What an optimal T2′ certificate looks like

Example 1: trimethylaluminium, in the valence orbitals of 6-31G

Trimethylaluminium (C₃H₉Al, SMILES C[Al](C)C, with its heavy atoms numbered from the left). Its nuclei are fixed at these points, in Å:
C1 0.628 −1.894 0
Al 0 0 0
C3 1.326 1.49 0
C4 −1.954 0.403 0
H5 0.276 −2.452 0.874
H6 0.276 −2.452 −0.874
H7 1.721 −1.966 0
H8 0.842 2.473 0
H9 1.986 1.465 −0.874
H10 1.986 1.465 0.874
H11 −2.563 −0.507 0
H12 −2.262 0.988 −0.874
H13 −2.262 0.988 0.874
We keep 24 electrons in 25 localized RHF/6-31G valence orbitals, freeze 16 core electrons and leave out everything beyond the span of the intrinsic atomic orbitals (built on a minimal ANO-RCC basis). Filled in Hartree–Fock: 1 = σ(C1–Al), 2 = σ(C1–H5), 3 = σ(C1–H6), 4 = σ(C1–H7), 5 = σ(Al–C3), 6 = σ(Al–C4), 7 = σ(C3–H8), 8 = σ(C3–H9), 9 = σ(C3–H10), 10 = σ(C4–H11), 11 = σ(C4–H12), 12 = σ(C4–H13). Empty: 13 = σ*(C1–Al), 14 = σ*(C1–H5), 15 = σ*(C1–H6), 16 = σ*(C1–H7), 17 = p(Al), 18 = σ*(Al–C3), 19 = σ*(Al–C4), 20 = σ*(C3–H8), 21 = σ*(C3–H9), 22 = σ*(C3–H10), 23 = σ*(C4–H11), 24 = σ*(C4–H12), 25 = σ*(C4–H13).

H is the Hamiltonian in these orbitals, defined by its integrals rounded to doubles, and E₀ is its lowest singlet energy, in this finite basis and not the continuum. Energies are in millihartree, measured from the Hartree–Fock energy, rounded to −360.70014 hartree. Hartree–Fock means the solution that our iterations reach, which need not be the lowest. Bounds are proved, rounding errors included, and other numbers are only computed. The bounds are rounded outwards, and the windows between them come from the printed numbers. A solve can stop short of its optimum, usually by under 0.1 millihartree, so two solves of the same program can differ slightly.

A lower bound L comes from a semidefinite program that writes H − L as a sum of squares, plus terms that vanish at this electron number and spin. The P, Q and G conditions supply the squares O†O in which O is a sum of terms a_p a_q (P), of terms a†_p a†_q (Q), or of terms a†_p a_q and a constant (G). The T2′ condition supplies (C + u)†(C + u) + (C + v)(C + v)†, whose three-body parts cancel. Here C is a sum of cubic terms a†_p a_q a_r, and u and v are sums of single annihilators. We use the doublet part of T2′, in which C has spin ½ and is a sum of terms E_pq a_r, where E_pq = a†_p↑ a_q↑ + a†_p↓ a_q↓. The dual program minimizes the energy over one- and two-electron density matrices that give the vanishing terms a zero mean and no allowed square a negative one. No real state need have these relaxed density matrices. A square's mean is a quadratic form in its coefficients, so each condition says that this form's matrix has no negative eigenvalue. To write it, we normal-order the terms with respect to Hartree–Fock, and count distinct products of spin-orbital operators as orthonormal.

An upper bound comes from a trial state, for which we try two or more choices of orbitals and starting point, suggested by a rough solve with T2′, and keep the most promising. Apart from the bound, we compute the state's second-order perturbation correction, from a random sample of its terms if there are too many to sum. After the rough solve, each solve starts near the trial state's density matrices or from an earlier solution, so a relaxed value that hardly affects the lower bound can stay too close to the trial state's.

A selected-CI trial state of about 1 million determinants in localized orbitals gives E₀ ≤ −232.5, and second-order perturbation theory would lower its energy by 0.69. P, Q and G give E₀ ≥ −321.0, so the window between the bounds is 88.5 wide. Adding T2′ gives E₀ ≥ −235.0, a window of 2.5.

Where the energy is. The pair energy of two occupied orbitals is the mean of the terms of H that move an electron from each into the empty orbitals.
pair (a selection) | in the trial state | relaxed, with P, Q and G | relaxed, with T2′ too
1,5: σ(C1–Al), σ(Al–C3) | −0.7 | −2.4 | −0.7
1,7: σ(C1–Al), σ(C3–H8) | −0.2 | −0.3 | −0.2
5,7: σ(Al–C3), σ(C3–H8) | −4.4 | −7.0 | −4.5
6,6: σ(Al–C4), σ(Al–C4) | −9.4 | −13.8 | −9.5
6,11: σ(Al–C4), σ(C4–H12) | −4.5 | −7.2 | −4.6
7,7: σ(C3–H8), σ(C3–H8) | −14.5 | −18.0 | −14.6
7,8: σ(C3–H8), σ(C3–H9) | −2.8 | −4.3 | −2.9
11,12: σ(C4–H12), σ(C4–H13) | −2.9 | −4.2 | −2.9
12,12: σ(C4–H13), σ(C4–H13) | −14.4 | −17.9 | −14.5

Where the slack is. The certificate isn't unique, since a conserved quantity such as N̂ times an annihilator can be moved between C and u and v. We move all of those out of C, which makes its coefficients traceless. A block's weight is the sum of its squared coefficients, its rank counts its orthogonal squares that weigh over 1 millihartree, and its slack is the mean of its squares in the trial state. The slacks add up to the window, apart from rounding. A spin multiplet of squares counts once in the rank, and in full in the weight. With T2′, the ranks can depend on how many squares our solver starts with, and need not be what the optimum requires. With P, Q and G alone:
block | rank | weight | slack
singlet P | 47 | 2200 | 5.62
triplet P | 26 | 6800 | 8.76
singlet Q | 44 | 2800 | 7.26
triplet Q | 4 | 42 | 0.12
singlet G | 114 | 23000 | 51.71
triplet G | 70 | 7100 | 14.94
With T2′:
block | rank | weight | slack
singlet P | 17 | 1200 | 0.06
triplet P | 0 | under 1 | 0.00
singlet Q | 12 | 1400 | 0.08
triplet Q | 0 | under 1 | 0.00
singlet G | 14 | 2000 | 0.34
triplet G | 4 | 48 | 0.00
T2′ | 25 | 24000 | 2.00

Dressed annihilators. The Hartree–Fock state is annihilated by a_s if s is empty and by a†_s if s is filled. So call a_s the leading term of s, in u if s is empty and in v if it is filled. Let Z be the Gram matrix of the T2′ squares' coefficients, shared equally between the two spins, and let W be its block on the leading terms. Column s of Z W⁻¹ defines a square τ_s with the coefficient 1 on the leading term of s and 0 on the other leading terms. With no repulsion, W could be f − μ on the empty orbitals and μ − f on the filled ones, for the Fock matrix f and a Fermi level μ. The table compares them. It then gives, in thousandths, the trial state's mean of the leading term's square alone (n_s or 1 − n_s, for one spin), its mean of τ_s, and the mean of τ_s at the relaxed density matrices of P, Q and G, where a negative value is a violation. We start the solver with each W_ss near |f_ss − μ|. We stop it once the bound has settled, so a W_ss that hardly affects the bound can still be well off its optimal value.
orbital | f_ss | W_ss | leading term alone | τ_s | τ_s, relaxed
1 σ(C1–Al) | −493 | 252 | 12.8 | 0.31 | −9.3
2 σ(C1–H5) | −634 | 397 | 11.5 | 0.10 | −5.0
3 σ(C1–H6) | −634 | 397 | 11.5 | 0.10 | −5.0
4 σ(C1–H7) | −631 | 391 | 11.4 | 0.10 | −4.5
5 σ(Al–C3) | −493 | 252 | 12.8 | 0.31 | −9.4
6 σ(Al–C4) | −493 | 252 | 12.8 | 0.31 | −9.4
7 σ(C3–H8) | −631 | 391 | 11.4 | 0.10 | −4.5
8 σ(C3–H9) | −634 | 397 | 11.5 | 0.11 | −5.0
9 σ(C3–H10) | −634 | 397 | 11.5 | 0.11 | −5.0
10 σ(C4–H11) | −631 | 392 | 11.4 | 0.10 | −4.5
11 σ(C4–H12) | −634 | 397 | 11.5 | 0.11 | −5.0
12 σ(C4–H13) | −634 | 397 | 11.5 | 0.11 | −5.0
13 σ*(C1–Al) | 401 | 296 | 11.9 | 0.18 | −8.6
14 σ*(C1–H5) | 653 | 517 | 11.2 | 0.07 | −3.9
15 σ*(C1–H6) | 653 | 517 | 11.2 | 0.07 | −3.9
16 σ*(C1–H7) | 656 | 522 | 11.3 | 0.07 | −4.0
17 p(Al) | 123 | 49 | 4.5 | 0.27 | −6.4
18 σ*(Al–C3) | 402 | 297 | 11.8 | 0.18 | −8.5
19 σ*(Al–C4) | 401 | 296 | 11.8 | 0.18 | −8.5
20 σ*(C3–H8) | 655 | 522 | 11.3 | 0.07 | −4.0
21 σ*(C3–H9) | 652 | 517 | 11.2 | 0.07 | −3.9
22 σ*(C3–H10) | 652 | 517 | 11.2 | 0.07 | −3.9
23 σ*(C4–H11) | 656 | 523 | 11.3 | 0.07 | −4.0
24 σ*(C4–H12) | 652 | 516 | 11.3 | 0.07 | −3.9
25 σ*(C4–H13) | 652 | 517 | 11.3 | 0.07 | −3.9

Off the diagonal:
orbitals (a selection) | f_st | W_st
11,12 (occupied) | −108 | 98
2,4 (occupied) | −107 | 99
6,10 (occupied) | −94 | 83
5,9 (occupied) | −93 | 82
18,21 (empty) | 55 | 49
13,15 (empty) | −55 | −49
19,23 (empty) | 52 | 46
18,20 (empty) | 52 | 46

Double excitations. If the state has the amplitude t on the excitation i↑ j↓ → a↑ b↓, then to first order τ_a needs the term −t E_bj a_i and τ_i the term t E_jb a_a, in order to vanish on it. First-order perturbation theory with the diagonal of f gives t = −(ai|bj)/Δ, where Δ = f_aa + f_bb − f_ii − f_jj. The trial state's counterpart is ⟨a†_a↑ a†_b↓ a_j↓ a_i↑⟩.
i,j → a,b (a selection) | (ai|bj) | Δ | first-order t | trial state | coefficient in τ_a | in τ_i
1,1 → 13,13: σ(C1–Al), σ(C1–Al) → σ*(C1–Al), σ*(C1–Al) | 95 | 1788 | −0.053 | −0.077 | 0.067 | −0.077
1,1 → 13,18: σ(C1–Al), σ(C1–Al) → σ*(C1–Al), σ*(Al–C3) | −12 | 1789 | 0.007 | 0.012 | −0.010 | 0.015
1,1 → 13,19: σ(C1–Al), σ(C1–Al) → σ*(C1–Al), σ*(Al–C4) | −13 | 1788 | 0.007 | 0.012 | −0.010 | 0.015
1,4 → 13,16: σ(C1–Al), σ(C1–H7) → σ*(C1–Al), σ*(C1–H7) | 44 | 2181 | −0.020 | −0.023 | 0.020 | −0.023
1,6 → 17,17: σ(C1–Al), σ(Al–C4) → p(Al), p(Al) | 9 | 1232 | −0.007 | −0.012 | 0.010 | −0.011
5,5 → 18,18: σ(Al–C3), σ(Al–C3) → σ*(Al–C3), σ*(Al–C3) | 95 | 1790 | −0.053 | −0.077 | 0.067 | −0.077
5,5 → 18,19: σ(Al–C3), σ(Al–C3) → σ*(Al–C3), σ*(Al–C4) | 13 | 1789 | −0.007 | −0.012 | 0.011 | −0.015
6,6 → 18,19: σ(Al–C4), σ(Al–C4) → σ*(Al–C3), σ*(Al–C4) | 12 | 1789 | −0.007 | −0.012 | 0.010 | −0.014
6,11 → 19,24: σ(Al–C4), σ(C4–H12) → σ*(Al–C4), σ*(C4–H12) | −43 | 2180 | 0.020 | 0.022 | −0.020 | 0.022
7,7 → 20,20: σ(C3–H8), σ(C3–H8) → σ*(C3–H8), σ*(C3–H8) | 156 | 2572 | −0.061 | −0.090 | 0.079 | −0.072
7,8 → 20,21: σ(C3–H8), σ(C3–H9) → σ*(C3–H8), σ*(C3–H9) | 40 | 2572 | −0.016 | −0.018 | 0.015 | −0.014
8,7 → 20,21: σ(C3–H9), σ(C3–H8) → σ*(C3–H8), σ*(C3–H9) | 15 | 2572 | −0.006 | −0.012 | 0.010 | −0.009
11,11 → 24,24: σ(C4–H12), σ(C4–H12) → σ*(C4–H12), σ*(C4–H12) | 155 | 2572 | −0.060 | −0.090 | 0.079 | −0.071
11,12 → 24,25: σ(C4–H12), σ(C4–H13) → σ*(C4–H12), σ*(C4–H13) | 40 | 2572 | −0.016 | −0.018 | 0.015 | −0.014
12,11 → 24,25: σ(C4–H13), σ(C4–H12) → σ*(C4–H12), σ*(C4–H13) | 15 | 2572 | −0.006 | −0.013 | 0.010 | −0.010

Other terms. These are the largest coefficients of E_pq a_r in some of the τ_s. Before each we give the integral (sr|pq), to which its product with a†_s contributes.

τ_13, led by σ*(C1–Al):
p,q,r | (sr|pq) | coefficient
15,15,1: σ*(C1–H6), σ*(C1–H6), σ(C1–Al) | 107 | 0.12
14,14,1: σ*(C1–H5), σ*(C1–H5), σ(C1–Al) | 107 | 0.12
16,16,1: σ*(C1–H7), σ*(C1–H7), σ(C1–Al) | 107 | 0.12
4,4,1: σ(C1–H7), σ(C1–H7), σ(C1–Al) | 98 | 0.12
3,3,1: σ(C1–H6), σ(C1–H6), σ(C1–Al) | 98 | 0.12
2,2,1: σ(C1–H5), σ(C1–H5), σ(C1–Al) | 98 | 0.12
1,1,1: σ(C1–Al), σ(C1–Al), σ(C1–Al) | 85 | 0.08
1,1,13: σ(C1–Al), σ(C1–Al), σ*(C1–Al) | 436 | 0.07

τ_20, led by σ*(C3–H8):
p,q,r | (sr|pq) | coefficient
7,7,20: σ(C3–H8), σ(C3–H8), σ*(C3–H8) | 626 | 0.12
20,7,7: σ*(C3–H8), σ(C3–H8), σ(C3–H8) | 156 | 0.08
20,20,20: σ*(C3–H8), σ*(C3–H8), σ*(C3–H8) | 636 | 0.07
20,7,20: σ*(C3–H8), σ(C3–H8), σ*(C3–H8) | −17 | −0.06
5,5,7: σ(Al–C3), σ(Al–C3), σ(C3–H8) | 91 | 0.05
20,20,7: σ*(C3–H8), σ*(C3–H8), σ(C3–H8) | −17 | −0.05
9,9,7: σ(C3–H10), σ(C3–H10), σ(C3–H8) | 92 | 0.05
8,8,7: σ(C3–H9), σ(C3–H9), σ(C3–H8) | 92 | 0.05

τ_25, led by σ*(C4–H13):
p,q,r | (sr|pq) | coefficient
12,12,25: σ(C4–H13), σ(C4–H13), σ*(C4–H13) | 624 | 0.11
25,12,12: σ*(C4–H13), σ(C4–H13), σ(C4–H13) | 155 | 0.08
25,25,25: σ*(C4–H13), σ*(C4–H13), σ*(C4–H13) | 636 | 0.07
25,12,25: σ*(C4–H13), σ(C4–H13), σ*(C4–H13) | −17 | −0.06
6,6,12: σ(Al–C4), σ(Al–C4), σ(C4–H13) | 91 | 0.05
10,10,12: σ(C4–H11), σ(C4–H11), σ(C4–H13) | 92 | 0.05
11,11,12: σ(C4–H12), σ(C4–H12), σ(C4–H13) | 91 | 0.05
23,23,12: σ*(C4–H11), σ*(C4–H11), σ(C4–H13) | 99 | 0.04

How the squares rebuild H. The term a†_s↑ a†_p↓ a_q↓ a_r↑ has the coefficient (sr|pq) in H. The T2′ squares supply it through products of a cubic term with a single operator from u or v, which can carry any of the four indices, and through products of two cubic terms. Up to rounding, the parts in each row add up to the integral.
integral (a selection) | value | single s | single r | single p | single q | two cubic terms | P | Q and G
(1,3|1,3) | 23 | 3 | −9 | 3 | −9 | −4 | 0 | 38
(1,4|1,4) | 23 | 3 | −8 | 3 | −8 | −4 | 0 | 37
(1,17|13,17) | −18 | −9 | −1 | 0 | −1 | −2 | −5 | 0
(5,7|5,20) | 19 | 5 | 0 | 6 | 8 | 0 | 0 | 0
(6,12|6,25) | 19 | 5 | −1 | 7 | 7 | 0 | 0 | 0
(7,20|7,20) | 156 | 26 | 41 | 26 | 41 | −20 | 8 | 32
(12,25|12,25) | 155 | 27 | 41 | 27 | 41 | −20 | 9 | 31
(13,17|13,17) | 26 | −3 | 0 | −3 | 0 | 0 | 30 | 0
(17,19|17,19) | 26 | 0 | −3 | 0 | −3 | 0 | 30 | 0

Example 2: cyclopropylamine with its N–H5 and N–H6 bonds stretched to 1.20 Å, in the valence orbitals of 6-31G

The definitions and methods carry over from above, with every symbol now referring to this example.

Cyclopropylamine (C₃H₇N, SMILES NC1CC1, with its heavy atoms numbered from the left), with its N–H5 and N–H6 bonds stretched from 1.01 to 1.20 Å. Its nuclei are fixed at these points, in Å:
N −0.099 −0.114 −1.518
C2 0.491 0.002 −0.217
C3 −0.095 −0.744 0.937
C4 −0.164 0.759 0.911
H5 −1.289 −0.241 −1.431
H6 0.127 0.863 −2.176
H7 1.572 0.054 −0.284
H8 0.572 −1.218 1.639
H9 −1.01 −1.293 0.77
H10 0.456 1.316 1.596
H11 −1.127 1.213 0.728
We keep 24 electrons in 23 localized RHF/6-31G valence orbitals, freeze 8 core electrons and leave out everything beyond the span of the intrinsic atomic orbitals (built on a minimal ANO-RCC basis). Filled in Hartree–Fock: 1 = sp(N), 2 = σ(N–C2), 3 = σ(N–H5), 4 = σ(N–H6), 5 = σ(C2–C3), 6 = σ(C2–C4), 7 = σ(C2–H7), 8 = σ(C3–C4), 9 = σ(C3–H8), 10 = σ(C3–H9), 11 = σ(C4–H10), 12 = σ(C4–H11). Empty: 13 = σ*(N–C2), 14 = σ*(N–H5), 15 = σ*(N–H6), 16 = σ*(C2–C3), 17 = σ*(C2–C4), 18 = σ*(C2–H7), 19 = σ*(C3–C4), 20 = σ*(C3–H8), 21 = σ*(C3–H9), 22 = σ*(C4–H10), 23 = σ*(C4–H11).

Energies are in millihartree, measured from the Hartree–Fock energy, rounded to −171.95446 hartree.

A selected-CI trial state of about 1 million determinants in localized orbitals gives E₀ ≤ −275.2, and second-order perturbation theory would lower its energy by 1.3. P, Q and G give E₀ ≥ −379.6, so the window between the bounds is 104.4 wide. Adding T2′ gives E₀ ≥ −279.0, a window of 3.8.

Where the energy is.
pair (a selection) | in the trial state | relaxed, with P, Q and G | relaxed, with T2′ too
2,2: σ(N–C2), σ(N–C2) | −14.3 | −18.8 | −14.4
3,3: σ(N–H5), σ(N–H5) | −22.0 | −24.2 | −22.1
4,4: σ(N–H6), σ(N–H6) | −22.0 | −24.3 | −22.1
5,5: σ(C2–C3), σ(C2–C3) | −14.1 | −18.2 | −14.2
6,6: σ(C2–C4), σ(C2–C4) | −14.1 | −18.1 | −14.2
7,7: σ(C2–H7), σ(C2–H7) | −14.9 | −19.5 | −15.0
8,8: σ(C3–C4), σ(C3–C4) | −14.1 | −17.6 | −14.2
9,9: σ(C3–H8), σ(C3–H8) | −14.6 | −18.9 | −14.7
10,10: σ(C3–H9), σ(C3–H9) | −14.6 | −18.9 | −14.7

Where the slack is. With P, Q and G alone:
block | rank | weight | slack
singlet P | 42 | 1300 | 3.31
triplet P | 12 | 1600 | 2.63
singlet Q | 60 | 3700 | 10.03
triplet Q | 24 | 4600 | 9.03
singlet G | 130 | 24000 | 62.27
triplet G | 71 | 7400 | 17.01
With T2′:
block | rank | weight | slack
singlet P | 11 | 890 | 0.07
triplet P | 0 | under 1 | 0.00
singlet Q | 14 | 1600 | 0.09
triplet Q | 0 | under 1 | 0.00
singlet G | 12 | 2200 | 0.64
triplet G | 5 | 120 | 0.01
T2′ | 24 | 23000 | 2.87

Dressed annihilators.
orbital | f_ss | W_ss | leading term alone | τ_s | τ_s, relaxed
1 sp(N) | −482 | 216 | 4.1 | 0.31 | −2.1
2 σ(N–C2) | −852 | 570 | 12.6 | 0.19 | −7.5
3 σ(N–H5) | −685 | 450 | 19.7 | 0.13 | −4.4
4 σ(N–H6) | −685 | 455 | 19.8 | 0.14 | −4.6
5 σ(C2–C3) | −672 | 412 | 15.1 | 0.24 | −8.3
6 σ(C2–C4) | −661 | 399 | 15.1 | 0.25 | −7.9
7 σ(C2–H7) | −680 | 447 | 11.4 | 0.15 | −6.3
8 σ(C3–C4) | −656 | 403 | 15.0 | 0.22 | −7.3
9 σ(C3–H8) | −670 | 447 | 10.9 | 0.12 | −5.3
10 σ(C3–H9) | −671 | 444 | 10.9 | 0.12 | −5.5
11 σ(C4–H10) | −669 | 442 | 10.8 | 0.12 | −5.2
12 σ(C4–H11) | −669 | 441 | 10.9 | 0.12 | −5.4
13 σ*(N–C2) | 650 | 437 | 13.5 | 0.22 | −9.6
14 σ*(N–H5) | 430 | 270 | 20.8 | 0.20 | −4.7
15 σ*(N–H6) | 427 | 272 | 21.0 | 0.21 | −4.7
16 σ*(C2–C3) | 596 | 400 | 15.5 | 0.23 | −9.0
17 σ*(C2–C4) | 584 | 392 | 16.5 | 0.26 | −10.3
18 σ*(C2–H7) | 664 | 494 | 11.0 | 0.13 | −4.9
19 σ*(C3–C4) | 577 | 387 | 15.5 | 0.20 | −7.7
20 σ*(C3–H8) | 671 | 507 | 10.6 | 0.10 | −4.2
21 σ*(C3–H9) | 668 | 500 | 10.6 | 0.11 | −4.3
22 σ*(C4–H10) | 672 | 508 | 10.7 | 0.11 | −4.5
23 σ*(C4–H11) | 668 | 501 | 10.6 | 0.11 | −4.4

Off the diagonal:
orbitals (a selection) | f_st | W_st
5,6 (occupied) | −182 | 164
5,8 (occupied) | −181 | 161
6,8 (occupied) | −180 | 161
2,3 (occupied) | −151 | 126
16,19 (empty) | −74 | −59
17,19 (empty) | 72 | 57
20,22 (empty) | −69 | −61
21,23 (empty) | −68 | −61

Double excitations.
i,j → a,b (a selection) | (ai|bj) | Δ | first-order t | trial state | coefficient in τ_a | in τ_i
1,1 → 14,14: sp(N), sp(N) → σ*(N–H5), σ*(N–H5) | 31 | 1824 | −0.017 | −0.020 | 0.021 | −0.016
1,1 → 15,15: sp(N), sp(N) → σ*(N–H6), σ*(N–H6) | 30 | 1818 | −0.017 | −0.020 | 0.020 | −0.015
2,2 → 13,13: σ(N–C2), σ(N–C2) → σ*(N–C2), σ*(N–C2) | 169 | 3004 | −0.056 | −0.078 | 0.066 | −0.076
2,3 → 13,14: σ(N–C2), σ(N–H5) → σ*(N–C2), σ*(N–H5) | 58 | 2617 | −0.022 | −0.025 | 0.021 | −0.025
3,3 → 14,14: σ(N–H5), σ(N–H5) → σ*(N–H5), σ*(N–H5) | 177 | 2230 | −0.079 | −0.122 | 0.104 | −0.112
3,4 → 14,15: σ(N–H5), σ(N–H6) → σ*(N–H5), σ*(N–H6) | 61 | 2227 | −0.027 | −0.028 | 0.023 | −0.027
4,4 → 15,15: σ(N–H6), σ(N–H6) → σ*(N–H6), σ*(N–H6) | 176 | 2224 | −0.079 | −0.123 | 0.104 | −0.111
5,5 → 16,16: σ(C2–C3), σ(C2–C3) → σ*(C2–C3), σ*(C2–C3) | 151 | 2536 | −0.060 | −0.085 | 0.078 | −0.081
5,6 → 16,17: σ(C2–C3), σ(C2–C4) → σ*(C2–C3), σ*(C2–C4) | 56 | 2513 | −0.022 | −0.028 | 0.028 | −0.029
5,7 → 16,18: σ(C2–C3), σ(C2–H7) → σ*(C2–C3), σ*(C2–H7) | 43 | 2612 | −0.016 | −0.019 | 0.018 | −0.018
5,9 → 16,20: σ(C2–C3), σ(C3–H8) → σ*(C2–C3), σ*(C3–H8) | −40 | 2609 | 0.015 | 0.018 | −0.017 | 0.017
6,6 → 17,17: σ(C2–C4), σ(C2–C4) → σ*(C2–C4), σ*(C2–C4) | 150 | 2490 | −0.060 | −0.086 | 0.077 | −0.086
6,7 → 17,18: σ(C2–C4), σ(C2–H7) → σ*(C2–C4), σ*(C2–H7) | 43 | 2589 | −0.017 | −0.019 | 0.017 | −0.019
6,8 → 17,19: σ(C2–C4), σ(C3–C4) → σ*(C2–C4), σ*(C3–C4) | 54 | 2478 | −0.022 | −0.029 | 0.028 | −0.029
6,11 → 17,22: σ(C2–C4), σ(C4–H10) → σ*(C2–C4), σ*(C4–H10) | −40 | 2586 | 0.015 | 0.018 | −0.017 | 0.018
7,7 → 18,18: σ(C2–H7), σ(C2–H7) → σ*(C2–H7), σ*(C2–H7) | 159 | 2688 | −0.059 | −0.087 | 0.073 | −0.073
8,8 → 19,19: σ(C3–C4), σ(C3–C4) → σ*(C3–C4), σ*(C3–C4) | 150 | 2466 | −0.061 | −0.087 | 0.080 | −0.082
8,9 → 19,20: σ(C3–C4), σ(C3–H8) → σ*(C3–C4), σ*(C3–H8) | 41 | 2574 | −0.016 | −0.018 | 0.017 | −0.018
8,10 → 19,21: σ(C3–C4), σ(C3–H9) → σ*(C3–C4), σ*(C3–H9) | 41 | 2572 | −0.016 | −0.018 | 0.017 | −0.018
9,10 → 20,21: σ(C3–H8), σ(C3–H9) → σ*(C3–H8), σ*(C3–H9) | 42 | 2680 | −0.016 | −0.018 | 0.014 | −0.014

Other terms.

τ_3, led by σ(N–H5):
p,q,r | (sr|pq) | coefficient
14,14,3: σ*(N–H5), σ*(N–H5), σ(N–H5) | 627 | −0.13
3,14,14: σ(N–H5), σ*(N–H5), σ*(N–H5) | 177 | −0.11
3,3,3: σ(N–H5), σ(N–H5), σ(N–H5) | 671 | −0.11
1,1,14: sp(N), sp(N), σ*(N–H5) | 148 | −0.09
14,14,14: σ*(N–H5), σ*(N–H5), σ*(N–H5) | 11 | 0.07
2,2,14: σ(N–C2), σ(N–C2), σ*(N–H5) | 127 | −0.07
15,15,14: σ*(N–H6), σ*(N–H6), σ*(N–H5) | 118 | −0.07
13,13,14: σ*(N–C2), σ*(N–C2), σ*(N–H5) | 124 | −0.07

τ_4, led by σ(N–H6):
p,q,r | (sr|pq) | coefficient
15,15,4: σ*(N–H6), σ*(N–H6), σ(N–H6) | 626 | −0.14
4,4,4: σ(N–H6), σ(N–H6), σ(N–H6) | 672 | −0.11
4,15,15: σ(N–H6), σ*(N–H6), σ*(N–H6) | 176 | −0.11
1,1,15: sp(N), sp(N), σ*(N–H6) | 147 | −0.08
15,15,15: σ*(N–H6), σ*(N–H6), σ*(N–H6) | 11 | 0.07
15,4,15: σ*(N–H6), σ(N–H6), σ*(N–H6) | 176 | −0.07
14,14,15: σ*(N–H5), σ*(N–H5), σ*(N–H6) | 118 | −0.06
2,2,15: σ(N–C2), σ(N–C2), σ*(N–H6) | 128 | −0.06

τ_8, led by σ(C3–C4):
p,q,r | (sr|pq) | coefficient
20,20,19: σ*(C3–H8), σ*(C3–H8), σ*(C3–C4) | 108 | −0.11
21,21,19: σ*(C3–H9), σ*(C3–H9), σ*(C3–C4) | 107 | −0.11
23,23,19: σ*(C4–H11), σ*(C4–H11), σ*(C3–C4) | −107 | 0.11
22,22,19: σ*(C4–H10), σ*(C4–H10), σ*(C3–C4) | −108 | 0.11
9,9,19: σ(C3–H8), σ(C3–H8), σ*(C3–C4) | 104 | −0.10
10,10,19: σ(C3–H9), σ(C3–H9), σ*(C3–C4) | 103 | −0.10
11,11,19: σ(C4–H10), σ(C4–H10), σ*(C3–C4) | −104 | 0.10
12,12,19: σ(C4–H11), σ(C4–H11), σ*(C3–C4) | −103 | 0.10

τ_16, led by σ*(C2–C3):
p,q,r | (sr|pq) | coefficient
10,10,5: σ(C3–H9), σ(C3–H9), σ(C2–C3) | −101 | −0.10
9,9,5: σ(C3–H8), σ(C3–H8), σ(C2–C3) | −101 | −0.10
21,21,5: σ*(C3–H9), σ*(C3–H9), σ(C2–C3) | −105 | −0.10
20,20,5: σ*(C3–H8), σ*(C3–H8), σ(C2–C3) | −105 | −0.10
13,13,5: σ*(N–C2), σ*(N–C2), σ(C2–C3) | 113 | 0.08
7,7,5: σ(C2–H7), σ(C2–H7), σ(C2–C3) | 105 | 0.08
2,2,5: σ(N–C2), σ(N–C2), σ(C2–C3) | 100 | 0.08
18,18,5: σ*(C2–H7), σ*(C2–H7), σ(C2–C3) | 109 | 0.08

How the squares rebuild H.
integral (a selection) | value | single s | single r | single p | single q | two cubic terms | P | Q and G
(1,2|1,2) | 35 | −11 | −4 | −11 | −4 | −4 | 0 | 68
(1,2|1,13) | 24 | 4 | −1 | 2 | 10 | −1 | 0 | 10
(1,3|1,14) | 27 | 5 | −2 | 4 | 9 | −1 | 0 | 12
(1,4|1,4) | 33 | 2 | −13 | 2 | −13 | −7 | 0 | 61
(3,14|3,14) | 177 | 47 | 29 | 47 | 29 | −14 | 4 | 36
(4,15|4,15) | 176 | 47 | 29 | 47 | 29 | −15 | 5 | 34
(7,13|18,13) | 19 | 5 | 7 | 0 | 5 | 1 | 0 | 0
(13,16|13,16) | 25 | 1 | 1 | 1 | 1 | −3 | 24 | 1
(13,17|13,17) | 26 | 3 | 0 | 3 | 0 | −2 | 21 | 1

Example 3: methylglyoxal with its C4–H9 bond stretched to 1.80 Å, in the valence orbitals of 6-31G

The definitions and methods carry over from above, with every symbol now referring to this example.

Methylglyoxal (C₃H₄O₂, SMILES CC(=O)C=O, with its heavy atoms numbered from the left), with its C4–H9 bond stretched from 1.11 to 1.80 Å. Its nuclei are fixed at these points, in Å:
C1 −0.02 1.313 −0.792
C2 −0.003 −0.159 −0.54
O3 0.055 −1.017 −1.384
C4 −0.069 −0.548 0.938
O5 0.072 0.223 1.844
H6 0.689 1.802 −0.127
H7 0.208 1.531 −1.832
H8 −1.01 1.696 −0.548
H9 −0.355 −2.307 1.189
We keep 28 electrons in 24 localized RHF/6-31G valence orbitals, freeze 10 core electrons and leave out everything beyond the span of the intrinsic atomic orbitals (built on a minimal ANO-RCC basis). Filled in Hartree–Fock: 1 = σ(C1–C2), 2 = σ(C1–H6), 3 = σ(C1–H7), 4 = σ(C1–H8), 5 = σ(C2–O3), 6 = π(C2–O3), 7 = σ(C2–C4), 8 = sp(O3), 9 = p(O3), 10 = σ(C4–O5), 11 = π(C4–O5), 12 = σ(C4–H9), 13 = sp(O5), 14 = p(O5). Empty: 15 = σ*(C1–C2), 16 = σ*(C1–H6), 17 = σ*(C1–H7), 18 = σ*(C1–H8), 19 = σ*(C2–O3), 20 = π*(C2–O3), 21 = σ*(C2–C4), 22 = σ*(C4–O5), 23 = π*(C4–O5), 24 = σ*(C4–H9).

Energies are in millihartree, measured from the Hartree–Fock energy, rounded to −265.39761 hartree.

A selected-CI trial state of about 500,000 determinants in localized orbitals gives E₀ ≤ −338.5, and second-order perturbation theory would lower its energy by 2.6. P, Q and G give E₀ ≥ −451.0, so the window between the bounds is 112.5 wide. Adding T2′ gives E₀ ≥ −345.8, a window of 7.3.

Where the energy is.
pair (a selection) | in the trial state | relaxed, with P, Q and G | relaxed, with T2′ too
5,6: σ(C2–O3), π(C2–O3) | −21.1 | −22.9 | −21.4
6,6: π(C2–O3), π(C2–O3) | −27.5 | −28.5 | −27.6
7,7: σ(C2–C4), σ(C2–C4) | −13.2 | −20.7 | −13.5
10,11: σ(C4–O5), π(C4–O5) | −19.8 | −21.2 | −20.0
11,11: π(C4–O5), π(C4–O5) | −25.0 | −25.8 | −25.1
12,12: σ(C4–H9), σ(C4–H9) | −32.7 | −36.2 | −32.9

Where the slack is. With P, Q and G alone:
block | rank | weight | slack
singlet P | 33 | 1500 | 5.83
triplet P | 11 | 2100 | 4.20
singlet Q | 86 | 7000 | 10.50
triplet Q | 46 | 6700 | 6.86
singlet G | 141 | 25000 | 65.74
triplet G | 82 | 8500 | 19.26
With T2′:
block | rank | weight | slack
singlet P | 7 | 400 | 0.06
triplet P | 0 | under 1 | 0.00
singlet Q | 24 | 4000 | 0.21
triplet Q | 7 | 530 | 0.01
singlet G | 12 | 2100 | 0.94
triplet G | 7 | 190 | 0.01
T2′ | 24 | 25000 | 5.94

Dressed annihilators.
orbital | f_ss | W_ss | leading term alone | τ_s | τ_s, relaxed
1 σ(C1–C2) | −828 | 413 | 11.8 | 0.64 | −11.2
2 σ(C1–H6) | −702 | 347 | 11.1 | 0.25 | −5.5
3 σ(C1–H7) | −699 | 345 | 10.9 | 0.22 | −4.8
4 σ(C1–H8) | −705 | 353 | 11.2 | 0.25 | −6.0
5 σ(C2–O3) | −1279 | 816 | 9.0 | 0.23 | −1.9
6 π(C2–O3) | −564 | 198 | 39.6 | 0.78 | −8.2
7 σ(C2–C4) | −868 | 429 | 13.3 | 0.73 | −12.4
8 sp(O3) | −871 | 444 | 2.4 | 0.21 | −0.6
9 p(O3) | −548 | 113 | 5.2 | 1.03 | −0.5
10 σ(C4–O5) | −1310 | 848 | 9.1 | 0.23 | −2.0
11 π(C4–O5) | −583 | 214 | 38.7 | 0.74 | −7.9
12 σ(C4–H9) | −515 | 157 | 54.2 | 1.09 | −8.7
13 sp(O5) | −885 | 451 | 2.5 | 0.24 | −0.9
14 p(O5) | −565 | 140 | 15.0 | 1.12 | −0.2
15 σ*(C1–C2) | 598 | 539 | 12.8 | 0.40 | −10.3
16 σ*(C1–H6) | 596 | 564 | 11.0 | 0.19 | −3.8
17 σ*(C1–H7) | 606 | 578 | 10.7 | 0.17 | −3.9
18 σ*(C1–H8) | 587 | 553 | 11.1 | 0.18 | −3.3
19 σ*(C2–O3) | 806 | 707 | 11.5 | 0.27 | −7.0
20 π*(C2–O3) | 193 | 167 | 41.2 | 1.11 | −0.1
21 σ*(C2–C4) | 556 | 493 | 15.8 | 0.57 | −16.6
22 σ*(C4–O5) | 790 | 695 | 11.6 | 0.27 | −6.5
23 π*(C4–O5) | 164 | 142 | 41.4 | 1.20 | −0.4
24 σ*(C4–H9) | 167 | 211 | 67.3 | 1.21 | −23.2

Off the diagonal:
orbitals (a selection) | f_st | W_st
5,8 (occupied) | −302 | 282
10,13 (occupied) | −301 | 280
1,7 (occupied) | −117 | 104
7,10 (occupied) | −107 | 96
19,22 (empty) | 93 | 84
20,23 (empty) | −91 | −69
18,20 (empty) | 78 | 64
21,24 (empty) | 70 | 57

Double excitations.
i,j → a,b (a selection) | (ai|bj) | Δ | first-order t | trial state | coefficient in τ_a | in τ_i
1,1 → 15,15: σ(C1–C2), σ(C1–C2) → σ*(C1–C2), σ*(C1–C2) | 151 | 2852 | −0.053 | −0.074 | 0.066 | −0.072
4,4 → 18,18: σ(C1–H8), σ(C1–H8) → σ*(C1–H8), σ*(C1–H8) | 156 | 2584 | −0.060 | −0.089 | 0.081 | −0.064
5,5 → 19,19: σ(C2–O3), σ(C2–O3) → σ*(C2–O3), σ*(C2–O3) | 178 | 4170 | −0.043 | −0.053 | 0.043 | −0.064
5,6 → 19,20: σ(C2–O3), π(C2–O3) → σ*(C2–O3), π*(C2–O3) | 131 | 2842 | −0.046 | −0.050 | 0.042 | −0.069
6,6 → 20,20: π(C2–O3), π(C2–O3) → π*(C2–O3), π*(C2–O3) | 165 | 1514 | −0.109 | −0.157 | 0.124 | −0.170
7,7 → 21,21: σ(C2–C4), σ(C2–C4) → σ*(C2–C4), σ*(C2–C4) | 148 | 2848 | −0.052 | −0.073 | 0.068 | −0.077
8,8 → 20,20: sp(O3), sp(O3) → π*(C2–O3), π*(C2–O3) | 54 | 2128 | −0.025 | −0.026 | 0.020 | −0.028
10,10 → 22,22: σ(C4–O5), σ(C4–O5) → σ*(C4–O5), σ*(C4–O5) | 173 | 4200 | −0.041 | −0.051 | 0.040 | −0.060
10,11 → 22,23: σ(C4–O5), π(C4–O5) → σ*(C4–O5), π*(C4–O5) | 128 | 2847 | −0.045 | −0.048 | 0.038 | −0.066
11,11 → 23,23: π(C4–O5), π(C4–O5) → π*(C4–O5), π*(C4–O5) | 164 | 1494 | −0.110 | −0.147 | 0.107 | −0.161
11,12 → 23,24: π(C4–O5), σ(C4–H9) → π*(C4–O5), σ*(C4–H9) | 36 | 1429 | −0.025 | −0.026 | 0.024 | −0.022
11,14 → 23,24: π(C4–O5), p(O5) → π*(C4–O5), σ*(C4–H9) | −66 | 1479 | 0.045 | 0.043 | −0.031 | 0.056
12,11 → 23,24: σ(C4–H9), π(C4–O5) → π*(C4–O5), σ*(C4–H9) | 12 | 1429 | −0.008 | −0.025 | 0.019 | −0.021
12,12 → 24,24: σ(C4–H9), σ(C4–H9) → σ*(C4–H9), σ*(C4–H9) | 158 | 1364 | −0.116 | −0.199 | 0.176 | −0.196
12,14 → 24,24: σ(C4–H9), p(O5) → σ*(C4–H9), σ*(C4–H9) | 13 | 1414 | −0.009 | −0.053 | 0.054 | −0.052
14,14 → 24,24: p(O5), p(O5) → σ*(C4–H9), σ*(C4–H9) | 50 | 1464 | −0.034 | −0.041 | 0.047 | −0.052

Other terms.

τ_20, led by π*(C2–O3):
p,q,r | (sr|pq) | coefficient
8,8,20: sp(O3), sp(O3), π*(C2–O3) | 496 | 0.23
8,8,6: sp(O3), sp(O3), π(C2–O3) | −209 | −0.23
6,6,20: π(C2–O3), π(C2–O3), π*(C2–O3) | 528 | 0.21
9,9,6: p(O3), p(O3), π(C2–O3) | −165 | −0.21
5,5,20: σ(C2–O3), σ(C2–O3), π*(C2–O3) | 587 | 0.20
9,9,20: p(O3), p(O3), π*(C2–O3) | 498 | 0.18
6,20,6: π(C2–O3), π*(C2–O3), π(C2–O3) | 165 | 0.17
6,6,6: π(C2–O3), π(C2–O3), π(C2–O3) | −86 | −0.16

τ_21, led by σ*(C2–C4):
p,q,r | (sr|pq) | coefficient
22,22,7: σ*(C4–O5), σ*(C4–O5), σ(C2–C4) | −105 | −0.09
23,23,7: π*(C4–O5), π*(C4–O5), σ(C2–C4) | −99 | −0.09
10,10,7: σ(C4–O5), σ(C4–O5), σ(C2–C4) | −97 | −0.09
9,9,9: p(O3), p(O3), p(O3) | 79 | 0.09
11,11,7: π(C4–O5), π(C4–O5), σ(C2–C4) | −69 | −0.08
5,5,7: σ(C2–O3), σ(C2–O3), σ(C2–C4) | 101 | 0.08
8,8,9: sp(O3), sp(O3), p(O3) | 87 | 0.07
19,19,7: σ*(C2–O3), σ*(C2–O3), σ(C2–C4) | 107 | 0.07

τ_23, led by π*(C4–O5):
p,q,r | (sr|pq) | coefficient
11,11,23: π(C4–O5), π(C4–O5), π*(C4–O5) | 528 | 0.26
13,13,23: sp(O5), sp(O5), π*(C4–O5) | 488 | 0.25
10,10,23: σ(C4–O5), σ(C4–O5), π*(C4–O5) | 584 | 0.23
13,13,11: sp(O5), sp(O5), π(C4–O5) | −210 | −0.19
14,14,23: p(O5), p(O5), π*(C4–O5) | 488 | 0.18
14,14,11: p(O5), p(O5), π(C4–O5) | −156 | −0.18
11,11,11: π(C4–O5), π(C4–O5), π(C4–O5) | −96 | −0.16
23,23,23: π*(C4–O5), π*(C4–O5), π*(C4–O5) | 563 | 0.15

τ_24, led by σ*(C4–H9):
p,q,r | (sr|pq) | coefficient
12,12,24: σ(C4–H9), σ(C4–H9), σ*(C4–H9) | 497 | 0.28
24,12,12: σ*(C4–H9), σ(C4–H9), σ(C4–H9) | 158 | 0.18
24,24,24: σ*(C4–H9), σ*(C4–H9), σ*(C4–H9) | 517 | 0.17
12,24,12: σ(C4–H9), σ*(C4–H9), σ(C4–H9) | 158 | 0.17
11,23,14: π(C4–O5), π*(C4–O5), p(O5) | −66 | −0.16
14,14,14: p(O5), p(O5), p(O5) | 118 | 0.14
12,12,14: σ(C4–H9), σ(C4–H9), p(O5) | −54 | −0.13
14,12,12: p(O5), σ(C4–H9), σ(C4–H9) | −38 | −0.12

How the squares rebuild H.
integral (a selection) | value | single s | single r | single p | single q | two cubic terms | P | Q and G
(5,6|8,20) | −38 | −16 | 0 | −14 | −2 | 1 | 0 | −7
(5,6|19,20) | 49 | 10 | 3 | 20 | 12 | 4 | 0 | 1
(5,19|5,19) | 178 | 45 | 30 | 45 | 30 | −9 | 0 | 35
(7,23|21,23) | −26 | −14 | −5 | −1 | −4 | −2 | 0 | −1
(8,9|8,9) | 108 | 0 | 2 | 0 | 2 | −2 | 0 | 106
(8,20|19,20) | −23 | −15 | −4 | −2 | −2 | 0 | 0 | 0
(10,11|22,23) | 48 | 8 | 5 | 17 | 15 | 3 | 0 | 1
(10,22|10,22) | 173 | 45 | 29 | 45 | 29 | −8 | 0 | 34
(11,13|23,13) | −57 | 1 | −16 | −7 | −12 | 2 | 0 | −25
(13,14|13,14) | 102 | 3 | 1 | 3 | 1 | −3 | 0 | 97
(19,20|19,20) | 44 | 14 | 3 | 14 | 3 | 3 | 5 | 1
(22,23|22,23) | 42 | 13 | 4 | 13 | 4 | 2 | 4 | 1